Where are the electrons of No²⁺?

The nobelium ion No²⁺ has 100 electrons and a fixed nucleus, with H = Σᵢ(−½∇ᵢ² − 102/rᵢ) + W (continuum, nonrelativistic, atomic units), where W sums 1/rᵢⱼ over 4950 pairs. Let n count the electrons within R of the nucleus. Bound ⟨n⟩ in an exact ground state, of energy E, for R = 0.02, 0.066, 0.17, 0.45 and 2.3 bohr.

Bounds are rounded outwards (lower ones down, upper ones up). The gap and percentages come from the printed numbers.

The Hartree–Fock determinant [Rn] 5f¹⁴ ¹S gives E ≤ −32788. So for any number t, a lower bound L on H + tn gives, in the ground state, t⟨n⟩ ≥ L − E ≥ L + 32788. Smearing the 100 electrons to Gaussians of width s lowers their repulsion, and their difference from a screening charge (charges q shaped like exp(−r²/a²)) has a positive Coulomb energy. Dropping that square gives Onsager's inequality W ≥ Σᵢu(rᵢ) − D, with u(r) = maxₛ[Σq erf(r/√(a² + s²))/r − 1/(√(2π)s)] and D = ΣΣqq′/√(π(a² + a′²)). That leaves independent electrons, whose lowest levels we add up. At t = 0, (q, a) = (3.8, 0.021), (15.1, 0.075), (38.5, 0.23), (40.7, 0.74) gives D ≤ 12658.62 (the unrounded sum of self-energies near 274, 1213, 2571, 893 and cross terms near 831, 715, 236, 2712, 932, 2282). At a few radii, with one term for each Gaussian and the smeared electron's self-energy last, adding the terms as rounded:

r | best s | u(r) | screened charge 102 − ru
0.01 | 0.011 | 171 + 223 + 189 + 62 − 36 = 609 | 95.9
0.03 | 0.016 | 113 + 211 + 187 + 62 − 25 = 548 | 85.6
0.1 | 0.034 | 38.0 + 138.0 + 175.9 + 61.6 − 11.7 = 401.8 | 61.8
0.3 | 0.081 | 12.7 + 50.3 + 117.8 + 58.5 − 4.9 = 234.4 | 31.7
1 | 0.28 | 3.80 + 15.10 + 38.50 + 37.69 − 1.42 = 93.67 | 8.3
3 | 1.2 | 1.27 + 5.03 + 12.83 + 13.53 − 0.33 = 32.33 | 5.0

Lower bounds on the filled levels of −½∇² − 102/r + u are 1s² −4608.16, 2s² −821.98, 2p⁶ −799.94, 3s² −216.87, 3p⁶ −205.42, 3d¹⁰ −183.51, 4s² −58.72, 4p⁶ −53.14, 4d¹⁰ −42.55, 4f¹⁴ −27.77, 5s² −13.91, 5p⁶ −11.56, 5d¹⁰ −7.31, 6s² −2.92, 6p⁶ −2.30, 5f¹⁴ −2.17, so E ≥ −20632.14 − 12658.62 ≥ −33291. That gap, 503 or 1.5% of the upper bound's size, gets divided by t, so t can't be small, while a large t distorts the atom.

The term tn is a barrier of radius R for t > 0, which bounds the count from below, and a well for t < 0, which bounds it from above. The screening is refitted each time. The table has the best t tried from a round series, and, if that gives information, a smaller and a larger one.

R | t | L | count
0.02 | 1000 | −31321 | ≥ 1.4
0.02 | 2000 | −29543 | ≥ 1.6
0.02 | 5000 | −25599 | ≥ 1.4
0.02 | −1000 | −35472 | ≤ 2.7
0.02 | −2000 | −37908 | ≤ 2.6
0.02 | −5000 | −47533 | ≤ 3.0
0.066 | 200 | −31362 | ≥ 7.1
0.066 | 500 | −28807 | ≥ 7.9
0.066 | 1000 | −25684 | ≥ 7.1
0.066 | −200 | −35414 | ≤ 13.2
0.066 | −500 | −39033 | ≤ 12.5
0.066 | −1000 | −46373 | ≤ 13.6
0.17 | 70 | −31378 | ≥ 20.1
0.17 | 150 | −29391 | ≥ 22.6
0.17 | 300 | −26492 | ≥ 20.9
0.17 | −70 | −35387 | ≤ 37.2
0.17 | −150 | −38070 | ≤ 35.3
0.17 | −300 | −43904 | ≤ 37.1
0.45 | 30 | −31531 | ≥ 41.9
0.45 | 70 | −29501 | ≥ 46.9
0.45 | 150 | −26756 | ≥ 40.2
0.45 | −20 | −34526 | ≤ 86.9
0.45 | −50 | −36521 | ≤ 74.7
0.45 | −100 | −40622 | ≤ 78.4
2.3 | 15 | −31990 | ≥ 53.2
2.3 | 30 | −30867 | ≥ 64.0
2.3 | 70 | −28388 | ≥ 62.8
2.3 | −700 | −103287 | ≤ 100.8 (no information)

For the barrier of height 150 and radius 0.17, (q, a) = (3.2, 0.019), (11.1, 0.066), (40.2, 0.24), (43.9, 0.77) gives D ≤ 11240.17 and, per electron, the lower bounds 1s² −4510.23, 2s² −716.38, 2p⁶ −696.50, 3s² −161.43, 3p⁶ −143.46, 3d¹⁰ −106.13, 4s² −49.38, 4p⁶ −43.47, 4d¹⁰ −33.10, 4f¹⁴ −27.72, 5s² −12.24, 5p⁶ −9.98, 5d¹⁰ −6.19, 6s² −2.56, 5f¹⁴ −2.26, 6p⁶ −1.99, so H + tn ≥ −18150.76 − 11240.17 ≥ −29391. Hence ⟨n⟩ ≥ (−29391 + 32788)/150 ≥ 22.6. Keeping the screening of t = 0 would give only 21.6.

For the well of depth 150 and radius 0.17, (q, a) = (4.5, 0.023), (22.5, 0.092), (31.4, 0.21), (39.5, 0.68) gives D ≤ 14494.30 and, per electron, the lower bounds 1s² −4706.41, 2s² −923.68, 2p⁶ −900.40, 3s² −293.82, 3p⁶ −288.45, 3d¹⁰ −277.49, 4s² −59.82, 4p⁶ −53.69, 4f¹⁴ −51.49, 4d¹⁰ −43.68, 5s² −12.96, 5p⁶ −10.61, 5d¹⁰ −6.85, 5f¹⁴ −3.06, 6s² −2.81, 6p⁶ −2.24, so H + tn ≥ −23575.24 − 14494.30 ≥ −38070. Hence ⟨n⟩ ≤ (−38070 + 32788)/(−150) ≤ 35.3. Keeping the screening of t = 0 would give only 36.5.

Taking the best rows, and that the count lies between 0 and 100:

R | subshells with ⟨r⟩ < R | determinant's count | certified count | enclosed charge 102 − ⟨n⟩
0.02 | 1s | 2.1 | 1.6 to 2.6 | 99.4 to 100.4
0.066 | 1s 2s 2p | 10.0 | 7.9 to 12.5 | 89.5 to 94.1
0.17 | 1s 2s 2p 3s 3p 3d | 28.2 | 22.6 to 35.3 | 66.7 to 79.4
0.45 | 1s 2s 2p 3s 3p 3d 4s 4p 4d 4f | 59.9 | 46.9 to 74.7 | 27.3 to 55.1
2.3 | 1s 2s 2p 3s 3p 3d 4s 4p 4d 4f 5s 5p 5d 5f 6s 6p | 98.9 | 64.0 to 100.0 | 2.0 to 38.0

The intervals span 48%, 46%, 45%, 46% and 36% of the determinant's counts. On average at most 36.0 electrons lie beyond 2.3 bohr.